Building Bazley's bound for ¹Σ⁺, ³Σ⁺ and ³Π in NH⁶⁺ at R = 1.5 bohr

Two electrons move in the continuum around fixed nuclei: N and H are a distance R apart, where R = 1.5. In atomic units Ĥ = h₁ + h₂ + 1/r₁₂, with h = −∇²/2 − 7/r_N − 1/r_H. Energies omit the nuclear repulsion, 7/1.5 ≈ 4.667. The point group is C∞v, of whose rotations about the z axis only multiples of 45° are used to sort the states. In each of the sectors ¹Σ⁺ (totally symmetric), ³Σ⁺ and ³Π (transforming like x), the levels are E₀ ≤ E₁ ≤ …, with each multiplet counted once. Which configurations carry the lower bound on E₀?

Bounds are rounded outwards (lower ones down, upper ones up). Gaps and percentages come from the printed numbers.

The states of h below −1.63 are counted by the eigenvalues above 1 of its Birman–Schwinger kernel. Expanding that in 1300 Sturmians, with a bound on the rest, shows that eigenvalue number 31 is at most 0.92, so there are only 30: 10×σ + 6×π + 3×δ + φ. Gaussian orbitals |i⟩ approximate those, and 5×σ + 3×π + δ more, marked °, allow for correlation. Bounds on their residuals prove h ≥ Σ eᵢ|i⟩⟨i| − 1.63(1 − P), where P projects on all 43. These are the main ones used below, with their radius about the centre of charge, their mean inverse distance from each kind of centre (which shows where they sit) and their e:

orbital | √⟨r²⟩ | ⟨1/r_N⟩ | ⟨1/r_H⟩ | e
1σ | 0.310 | 7.00 | 0.67 | −25.171
2σ | 0.782 | 1.70 | 0.96 | −7.047
1π | 0.794 | 1.76 | 0.64 | −6.761
3σ | 0.963 | 1.77 | 0.51 | −6.637
4σ | 1.5 | 0.88 | 1.54 | −4.025
2π | 1.5 | 0.82 | 0.75 | −3.431
5σ | 1.8 | 0.80 | 0.57 | −3.271
3π | 1.8 | 0.80 | 0.43 | −3.149
6σ | 2.0 | 0.80 | 0.36 | −3.079
8σ | 2.8 | 0.48 | 0.66 | −2.128
5π | 2.9 | 0.47 | 0.44 | −1.945
6π | 3.3 | 0.46 | 0.30 | −1.822
10σ | 3.5 | 0.46 | 0.26 | −1.783
11σ° | 1.6 | 1.49 | 0.80 | −0.567
7π° | 1.8 | 1.43 | 0.55 | −0.389
12σ° | 1.7 | 1.75 | 0.50 | −0.093
9π° | 0.48 | 5.23 | 0.66 | 14.753
15σ° | 0.43 | 12.23 | 0.66 | 21.823

Without repulsion a configuration has its bare energy, the sum of its e. A state with an electron outside P is only known to lie above −25.171 − 1.63 = −26.801, a ceiling on every bound from these orbitals. Bazley's projection restores part of the repulsion: by Cauchy–Schwarz, 1/r₁₂ is at least the operator that is (Q r₁₂ Q)⁻¹ on a set Q of configurations and 0 elsewhere, so that replacement lowers every level. A bound is set either by an eigenvalue of the matrix inside Q or by something left outside. Q starts from the lowest configuration. Each later step adds the lowest one outside if that holds the bound down, and otherwise the one that gains most at that step. The first few give a certificate: with their bare energies D on a diagonal and a rounded matrix M ≥ Q r₁₂ Q, completing squares in D + M⁻¹ − x leaves as many negative ones as there are eigenvalues below x. That is done with the exact M⁻¹ and shown rounded, without terms under 0.0005, and rounding M and x can leave it a little below the table's row for the same configurations. The conclusions use each table's last row, and not these short certificates.

¹Σ⁺ has 15·16/2 (σ⊗σ) + 9·10/2 (π⊗π) + 4·5/2 (δ⊗δ) + 1·2/2 (φ⊗φ) = 176 configurations. From above, 64 correlated Gaussians give −46.1152, which leaves 4.2268 to recover from bare (1σ)².

added to Q | its bare energy | bound set by | E₀ ≥ | recovered
(1σ)² | −25.171 − 25.171 = −50.342 | Q's matrix | −47.142 | 75.7%
1σ 15σ° | −25.171 + 21.823 = −3.348 | Q's matrix | −47.056 | 77.7%
1σ 3σ | −25.171 − 6.637 = −31.808 | Q's matrix | −46.979 | 79.6%
1σ 12σ° | −25.171 − 0.093 = −25.264 | Q's matrix | −46.926 | 80.8%
1σ 2σ | −25.171 − 7.047 = −32.218 | Q's matrix | −46.881 | 81.9%
1σ 6σ | −25.171 − 3.079 = −28.250 | Q's matrix | −46.843 | 82.8%
1σ 10σ | −25.171 − 1.783 = −26.954 | Q's matrix | −46.801 | 83.8%
all 176 |  | Q's matrix | −46.397 | 93.3%

For the first three, with x = −46.999:

rows of M | rows of M⁻¹, to four decimals | diagonal of D + M⁻¹ − x
0.314  −0.054  −0.070 | 3.3581  0.5850  0.3266 | 0.0151
−0.054  0.339  −0.052 | 0.5850  3.0810  0.2474 | 46.7320
−0.070  −0.052  0.813 | 0.3266  0.2474  1.2740 | 16.4650

The quadratic form is about 46.732(v₂ + 0.013v₁ + 0.005v₃)² + 16.464(v₃ + 0.020v₁)² + 0.0014v₁². Outside Q nothing is below 1σ 2σ at −32.218, so E₀ ≥ −46.999, against the table's −46.979.

³Σ⁺ has 15·14/2 (σ⊗σ) + 9·8/2 (π⊗π) + 4·3/2 (δ⊗δ) = 147 configurations. From above, 256 correlated Gaussians give −30.8730, which leaves 1.3450 to recover from bare 1σ 2σ.

added to Q | its bare energy | bound set by | E₀ ≥ | recovered
1σ 2σ | −25.171 − 7.047 = −32.218 | 1σ 3σ | −31.808 | 30.5%
1σ 3σ | −25.171 − 6.637 = −31.808 | Q's matrix | −31.042 | 87.4%
1σ 4σ | −25.171 − 4.025 = −29.196 | Q's matrix | −31.011 | 89.7%
1σ 5σ | −25.171 − 3.271 = −28.442 | Q's matrix | −30.994 | 91.0%
1σ 11σ° | −25.171 − 0.567 = −25.738 | Q's matrix | −30.977 | 92.3%
1σ 8σ | −25.171 − 2.128 = −27.299 | Q's matrix | −30.965 | 93.2%
1σ 12σ° | −25.171 − 0.093 = −25.264 | Q's matrix | −30.957 | 93.8%
all 147 |  | Q's matrix | −30.886 | 99.0%

For the first three, with x = −31.014:

rows of M | rows of M⁻¹, to four decimals | diagonal of D + M⁻¹ − x
0.844  −0.059  −0.220 | 1.2380  0.0928  0.1791 | 0.0340
−0.059  0.837  −0.026 | 0.0928  1.2023  0.0337 | 0.4083
−0.220  −0.026  1.534 | 0.1791  0.0337  0.6782 | 2.4962

The quadratic form is about 2.496(v₃ + 0.072v₁ + 0.013v₂)² + 0.408(v₂ + 0.222v₁)² + 0.0011v₁². Outside Q nothing is below 1σ 5σ at −28.442, so E₀ ≥ −31.014, against the table's −31.011.

³Π has 15·9 (σ⊗π) + 9·4 (π⊗δ) + 4·1 (δ⊗φ) = 175 configurations. From above, 128 correlated Gaussians give −30.4147, which leaves 1.5173 to recover from bare 1σ 1π.

added to Q | its bare energy | bound set by | E₀ ≥ | recovered
1σ 1π | −25.171 − 6.761 = −31.932 | Q's matrix | −30.625 | 86.1%
1σ 3π | −25.171 − 3.149 = −28.320 | Q's matrix | −30.592 | 88.3%
1σ 7π° | −25.171 − 0.389 = −25.560 | Q's matrix | −30.569 | 89.8%
1σ 6π | −25.171 − 1.822 = −26.993 | Q's matrix | −30.549 | 91.1%
1σ 2π | −25.171 − 3.431 = −28.602 | Q's matrix | −30.532 | 92.3%
1σ 9π° | −25.171 + 14.753 = −10.418 | Q's matrix | −30.520 | 93.1%
1σ 5π | −25.171 − 1.945 = −27.116 | Q's matrix | −30.507 | 93.9%
all 175 |  | Q's matrix | −30.432 | 98.9%

For the first three, with x = −30.571:

rows of M | rows of M⁻¹, to four decimals | diagonal of D + M⁻¹ − x
0.766  −0.199  −0.118 | 1.3772  0.1857  0.1521 | 0.0162
−0.199  1.675  −0.243 | 0.1857  0.6379  0.1296 | 2.8889
−0.118  −0.243  1.365 | 0.1521  0.1296  0.7688 | 5.7798

The quadratic form is about 5.780(v₃ + 0.026v₁ + 0.022v₂)² + 2.886(v₂ + 0.063v₁)² + 0.0006v₁². Outside Q nothing is below 1σ 2π at −28.602, so E₀ ≥ −30.571, against the table's −30.569.

Taking out of the full Q every configuration with an orbital of one symmetry lowers the bounds by:

orbitals | ¹Σ⁺ | ³Σ⁺ | ³Π
σ | 3.945 (to bare (1σ)²) | 1.332 (to bare 1σ 2σ) | 1.500 (to bare 1σ 1π)
π | 0.140 | 0.017 | 1.500 (to bare 1σ 1π)
δ | 0.001 | under 0.001 | 0.017
φ | under 0.001 | unused | under 0.001

The full bounds took 14 s. In the vector that attains each (uncertified), the slack comes from the projected repulsion and from replacing h by e. Those two parts reach from the unrounded bound up to that vector's own true energy, and so need not add up to the gap to the Gaussians' upper bound. That gap is also given relative to the ionization energy (the ion's ground energy, from a separate trial function, less this level's upper bound: −25.167 + 46.115 = 20.948 for ¹Σ⁺, −25.167 + 30.873 = 5.706 for ³Σ⁺, −25.167 + 30.414 = 5.247 for ³Π).

sector | leading weights | true − projected repulsion | ⟨h₁ + h₂⟩ − bare | gap
¹Σ⁺ | (1σ)² 0.996, 1σ 3σ 0.0011, 1σ 2σ 0.00081 | 4.1271 − 3.8457 = 0.2814 | 0.0140 | 0.2818 (1.3%)
³Σ⁺ | 1σ 2σ 0.929, 1σ 3σ 0.055, 1σ 4σ 0.0094 | 1.2560 − 1.2494 = 0.0066 | 0.0124 | 0.0130 (0.23%)
³Π | 1σ 1π 0.983, 1σ 3π 0.0083, 1σ 2π 0.0043 | 1.4384 − 1.4273 = 0.0111 | 0.0118 | 0.0173 (0.33%)